Quantum Max Cut on a 4-regular graph with 10 vertices and 20 edges, with weights

On 10 qubits, hᵢⱼ = (1 − SWAPᵢⱼ)/2 projects on a singlet. Bound the top eigenvalue λ of Σ w hᵢⱼ over the 20 edges:
w = 3 on 1–2, 1–9, 2–3, 3–8, 4–5, 4–8, 5–6, 6–7, 7–10, 9–10
w = 2 on 1–3, 1–10, 3–4, 4–6, 6–10
w = 1 on 2–5, 2–7, 5–9, 7–8, 8–9

Bounds are rounded outwards (lower ones down, upper ones up). Percentages come from the printed bounds, and the share of λ that the matching achieves is rounded down.

Any state's score bounds λ from below. A maximum cut, {1,3,5,7,8,10} | {2,4,6,9}, misses 1–3, 1–10, 3–8, 4–6, 7–8, 7–10, and scores 32/2 as a product state. Singlets on the matching 1–9, 2–3, 4–8, 5–6, 7–10 leave 1/4 on the other edges, and score 15 + 30/4 = 22.5.

From above, a star of d edges has Σh ≤ (d+1)/2, so the positive parts of 2⟨h⟩ − 1 form a fractional matching. Its dual, yᵢ + yⱼ ≥ w with y = 2 on {2,5,7,8,9} and 1 on {1,3,4,6,10}, gives λ ≤ (45 + 15)/2 = 30.

Squares of Hermitian operators are nonnegative, and expand by h² = h and {hᵢⱼ, hᵢₖ} = (hᵢⱼ + hᵢₖ − hⱼₖ)/2. Images are under the 10 symmetries generated by (2 9)(3 10)(4 6)(7 8) and (1 3)(4 10)(5 7)(8 9).
  (5 − 3(h₁,₂ + h₂,₃) − (h₂,₅ + h₂,₇))² = 25 − 13.5(h₁,₂ + h₂,₃) − 5.5(h₂,₅ + h₂,₇) − 4.5h₁,₃ − 1.5(h₁,₅ + h₁,₇ + h₃,₅ + h₃,₇) − 0.5h₅,₇, weight 4, 5 images
  (3 − 2(h₁,₂ + h₁,₃ + h₂,₃))² = 9 − 6(h₁,₂ + h₁,₃ + h₂,₃), weight 13, 5 images
The weighted sum is ≥ 0, with constant 5×4×25 + 5×13×9 = 1085. Dropping non-edges, each coefficient of −h should reach 44w:
  10 edges like 1–2: 4×13.5 + 13×6 = 132
  1–3, 1–10, 3–4, 4–6, 6–10: 4×4.5 + 13×6 = 96
  2–5, 2–7, 5–9, 7–8, 8–9: 2×4×5.5 = 44
So λ ≤ 1085/44 < 24.6591.

Diagonalization certifies 23.09248 ≤ λ ≤ 23.09249. Measured from the lower end, the stars are 30% off and these squares 6.8%. At level k of a hierarchy, a semidefinite program finds the best sum of squares of degree-k polynomials in Paulis or swaps:
  Pauli level 1 (7 moments): λ ≤ 30.1737, 31% off
  swap level 1 (81 moments): λ ≤ 23.7390, 2.8% off
  Pauli level 2 (81 moments): λ ≤ 23.3625, 1.2% off
  swap level 1 plus products of two edges (404 moments, 0.9 s): λ ≤ 23.09249, <0.001% off

Uncertified ⟨h⟩ at swap level 1 (in brackets, the top eigenstate), for one edge of each symmetry class: 0.65 (0.62) on 1–2, 0.19 (0.22) on 1–3, 0.46 (0.44) on 2–5. The relaxation puts 7.511 on the 21 pairs within {1…5,8,9}, where a total spin ≥ 1/2 allows (7 − 1)(7 + 3)/8 = 7.5. That constraint with its symmetry images gains almost nothing.

Total spin 5 scores 0. For each lower total spin S, the top eigenvalue, and its bound from swap level 1 with ⟨hS²⟩ = S(S+1)⟨h⟩ imposed:
  S = 4, irrep [9,1], dimension 10 − 1 = 9: x/2 ≈ 7.032, where x⁴ − 39x³ + 534x² − 2985x + 5725 = 0; bound 7.836
  S = 3, irrep [8,2], dimension 45 − 10 = 35: 13.737; bound 14.745
  S = 2, irrep [7,3], dimension 120 − 45 = 75: 18.934; bound 19.912
  S = 1, irrep [6,4], dimension 210 − 120 = 90: 22.248; bound 23.099
  S = 0, irrep [5,5], dimension 252 − 210 = 42: x/2 ≈ 23.092, where x⁴ − 129x³ + 6044x² − 121815x + 892375 = 0; bound 23.648
Only S = 0 and 1 have bounds reaching λ.

By the printed squares alone, the matching achieves 22.5/24.6591 ≥ 91.2% of λ.